The mixture A₂BC in a two-dimensional trap, with Coulomb forces

Two bosons A of mass 4, one particle B of mass 3 and one particle C of mass 1 move in ℝ², each with p²/2m + ½mx² (ħ = ω = 1). A pair at distance r has V = 1/r for AA, V = 2/r for AB, V = 1/r for AC and V = 2/r for BC. E is the ground-state energy.

Bounds, including those on the pairs' levels, are rounded outwards (lower ones down, upper ones up). The gap and its percentage come from the printed numbers.

The total mass is 8 + 3 + 1 = 12. Post's identity makes H − 1 a sum of pair terms ½wp² + ½kr² + V, with k = mm′/12 and w = (m + m′)²/(12mm′). Bazley's projection certifies their levels.
pair | number | k | w | √(wk) | first order | level ≥
AA | 1 | 4/3 | 1/3 | 0.6667 | 0.6667 + 2.5066 | 2.2118
AB | 2 | 1 | 49/144 | 0.5833 | 0.5833 + 4.6414 | 2.8790
AC | 2 | 1/3 | 25/48 | 0.4167 | 0.4167 + 1.5853 | 1.3907
BC | 1 | 1/4 | 4/9 | 0.3333 | 0.3333 + 3.0700 | 1.7850
So E ≥ 1 + 2.2118 + 2 × 2.8790 + 2 × 1.3907 + 1.7850 = 13.5362.

The internal kinetic energy of A₂ can be reshared, since any normalized mix of pᵢ − P/N, pⱼ − P′/N′ and two species' relative momentum is conjugate to r, with P and P′ their total momenta. A share s from N bosons of total mass M gives like pairs w = 4s/M, and n unlike pairs √w = Σ√(s(N − 1)²/Mn) + √((M + M′)²/12MM′n). A gives 0.66 (was 2/3) to AA, 0.26 (was 1/4) to AB and 0.08 (was 1/12) to AC (0.69 s to optimize).
pair | w, rounded down | √(wk) | first order | level ≥
AA | 0.66 × 1/2 ≥ 0.33000 | 0.6633 | 0.6633 + 2.5129 | 2.2091
AB | [√(0.26 × 1/16) + √(121/576)]² ≥ 0.34317 | 0.5858 | 0.5858 + 4.6316 | 2.8811
AC | [√(0.08 × 1/16) + √(27/64)]² ≥ 0.51873 | 0.4158 | 0.4158 + 1.5869 | 1.3900
BC | 4/9 ≥ 0.44444 | 0.3333 | 0.3333 + 3.0700 | 1.7850
Now E ≥ 1 + 2.2091 + 2 × 2.8811 + 2 × 1.3900 + 1.7850 = 13.5363.

From above take exp(−½Σar²), with a = 0.54 for AA, 0.25 for AB, 0.16 for AC and −0.013 for BC. A pair has ⟨r²⟩ = R and ⟨1/r⟩ = √(π/R), where R is its resistance in a network of conductances a. Modes within A have stiffness 2 × 0.54 + 1 × 0.25 + 1 × 0.16 = 1.49. Energies are rounded up.
pair | R | (1/2)a(1/m + 1/m′) | (1/2)kR | ⟨V⟩ | all such pairs
AA | 2/1.49 ≈ 1.3423 | 0.1350 | 0.8949 | 1.5299 | 2.5598
AB | (1/2)/1.49 + 1/0.48645 ≈ 2.3913 | 0.0730 | 1.1957 | 2.2924 | 7.1222
AC | (1/2)/1.49 + 1/0.30665 ≈ 3.5966 | 0.1000 | 0.5995 | 0.9347 | 3.2684
BC | 1/0.182122 ≈ 5.4908 | −0.0086 | 0.6864 | 1.5129 | 2.1907
With the centre of mass, E ≤ 16.1411.

So 13.5363 ≤ E ≤ 16.1411. The gap 2.6048 is 27% of the trial state's Σ|⟨V⟩| = 9.50, and resharing gained little. Gaussians of the unrounded widths overshoot the reshared levels by totals of 0.3386 for AA, 1.3575 for AB, 0.4326 for AC and 0.4548 for BC, leaving 0.0213 for the trial state's extra kinetic energy and rounding.

Scaling every V gives:
V for AB | A's share to AB | Post | reshared | upper
0.4/r | 0.24 | 6.842 | 6.842 | 7.166
8/r | 0.25 | 28.761 | 28.761 | 38.096